Moment bounds for ions of spin 1 and 3/2 bridged by a radical ligand

The cluster has six orbitals and six electrons, with model parameters in eV:
- ion A: orbitals d₁ and d₂ at ε = −12.5; U = 8, J = 1
- ligand L: orbital π at ε = −0.5; U = 3
- ion B: orbitals d₁, d₂ and d₃ at ε = −18.5; U = 8, J = 1
Each atom has Σ εᵢnᵢ + U Σ nᵢ↑nᵢ↓, plus Kanamori's (U − 5J/2)nᵢnⱼ − 2J Sᵢ·Sⱼ + J(c†ᵢ↑c†ᵢ↓cⱼ↓cⱼ↑ + h.c.) for each pair of its orbitals. The hopping −t Σσ (c†ᵢσ cⱼσ + h.c.) has t = 0.5 for A(d₁)–L(π) and B(d₁)–L(π); t = 0.3 for A(d₁)–B(d₁).

E(S) is this finite model's lowest energy with total spin S, measured from −61 eV, the rounded minimum without hopping. Do high-degree operators on single atoms or bilinears between atoms give the better lower bound?

Bounds are rounded outwards (lower ones down, upper ones up, after a tiny safety margin that can shift even round values). Gaps and percentages come from the printed numbers, and those marked ≤ are rounded up.

Writing n(s) for n electrons with spin s, the interacting atoms have these lowest energies at and near their fillings:
- A: 1(1/2) at −12.5; 2(0) at −18; 2(1) at −20; 3(1/2) at −18.5
- L: 0(0) at 0; 1(1/2) at −0.5; 2(0) at 2
- B: 2(0) at −30; 2(1) at −32; 3(1/2) at −37.5; 3(3/2) at −40.5; 4(0) at −37; 4(1) at −39

Without hopping, a lowest state has 2(1) on A, 1(1/2) on L and 3(3/2) on B, at −20 − 0.5 − 40.5. With it, numerical eigenvectors give E(0) ≤ −0.20695, E(1) ≤ −0.30577, E(2) ≤ −0.36385 and E(3) ≤ 0.0001. For certified lower bounds we minimize ⟨H⟩ over symmetric moments that make ⟨X†Y⟩ positive semidefinite for X and Y in one list for the whole cluster, in a state annihilated by Σnᵢ − 6, by the total Sᶻ − S and S⁺, and by operators that lead to an impossible sector. The list always has 1, c, c† and the bilinears within each atom.

One route adds the bilinears between atoms, which gives the D, Q and G conditions. The other makes each interacting atom's density matrix positive, and adds the spin-½ parts of its cubic operators c†cc and quintic ones c†c†ccc, with adjoints, in which just one orbital, a hopping one, appears an odd number of times. For example, with A's orbitals numbered in order, the commutator of c₁↑ with that atom's energy is −12.5c₁↑ + 8n₁↓c₁↑ + 5n₂↑c₁↑ + 6n₂↓c₁↑ − S⁻₂c₁↓ + c†₁↓c₂↓c₂↑. Spin dressing adds Sᶻc↑ + S⁻c↓, with an ion's spin and another atom's hopping electron.

constraints | moments for each S | seconds | E(0) ≥ | E(1) ≥ | E(2) ≥ | gap/|E(2)|
atomic density matrices | 68, 129, 129 | 0.3 | −1.415 | −1.415 | −1.090 | 200%
those + cubic | 110, 213, 213 | 0.6 | −0.461 | −0.456 | −0.3757 | 3.3%
those + cubic + quintic | 248, 489, 489 | 1.5 | −0.453 | −0.450 | −0.3740 | 2.8%
DQG | 79, 170, 170 | 0.3 | −0.2638 | −0.3720 | −0.36386 | ≤0.01%
DQG + atomic density matrices | 101, 213, 213 | 0.6 | −0.2555 | −0.3637 | −0.36386 | ≤0.01%
both routes | 263, 537, 537 | 2.5 | −0.2103 | −0.3446 | −0.36386 | ≤0.01%
both + spin dressing | 333, 698, 698 | 3.9 | −0.20723 | −0.3235 | −0.36386 | ≤0.01%

For the quintet, which hopping takes down to −0.364 eV, DQG ends within 0.01 meV, while the atomic route leaves 10.15 meV. The trial states put the triplet 58.08 meV above the quintet, and the table proves at least 40.35 meV. These are some uncertified optimal moments for S = 2, each rounded on its own, where a hop is Σσ (c†c + h.c.).

mean of | first row | with cubic | DQG | last row | trial state, symmetrized
electrons in A(d₁) | 1.000 | 1.065 | 1.068 | 1.068 | 1.068
electrons in A(d₂) | 1.000 | 1.000 | 1.000 | 1.000 | 1.000
electrons in L(π) | 1.000 | 0.874 | 0.871 | 0.871 | 0.871
electrons in B(d₁) | 1.000 | 1.062 | 1.061 | 1.061 | 1.061
electrons in B(d₂) | 1.000 | 1.000 | 1.000 | 1.000 | 1.000
spin squared on A | 1.942 | 1.903 | 1.903 | 1.903 | 1.903
spin squared on B | 3.683 | 3.630 | 3.633 | 3.633 | 3.633
hop A(d₁)–L(π) | 1.384 | 0.750 | 0.710 | 0.710 | 0.710
hop A(d₁)–B(d₁) | 0.000 | 0.166 | 0.130 | 0.130 | 0.130
hop L(π)–B(d₁) | 1.046 | 0.571 | 0.595 | 0.595 | 0.595
spin product of A and B | 0.735 | 1.230 | 1.383 | 1.383 | 1.383

Scaling every hopping changes the comparison as follows.

S | factor | E(S) ≤ | with cubic | gap | DQG | gap
0 | 0.25 | −0.0137 | −0.0298 | 118% | −0.0185 | 35%
0 | 0.5 | −0.0539 | −0.1202 | 123% | −0.0717 | 33%
0 | 2 | −0.7564 | −1.499 | 98% | −0.872 | 15%
0 | 4 | −2.5628 | −4.010 | 56% | −2.693 | 5.1%
1 | 0.25 | −0.0197 | −0.0295 | 50% | −0.0263 | 34%
1 | 0.5 | −0.0789 | −0.1188 | 51% | −0.1025 | 30%
1 | 2 | −1.0804 | −1.488 | 38% | −1.199 | 11%
1 | 4 | −3.2588 | −3.993 | 23% | −3.389 | 4.0%
2 | 0.25 | −0.023085 | −0.02393 | 3.7% | −0.023087 | ≤0.01%
2 | 0.5 | −0.093219 | −0.0968 | 3.8% | −0.093220 | ≤0.01%
2 | 2 | −1.25245 | −1.2836 | 2.5% | −1.25246 | ≤0.01%
2 | 4 | −3.57399 | −3.6340 | 1.7% | −3.57400 | ≤0.01%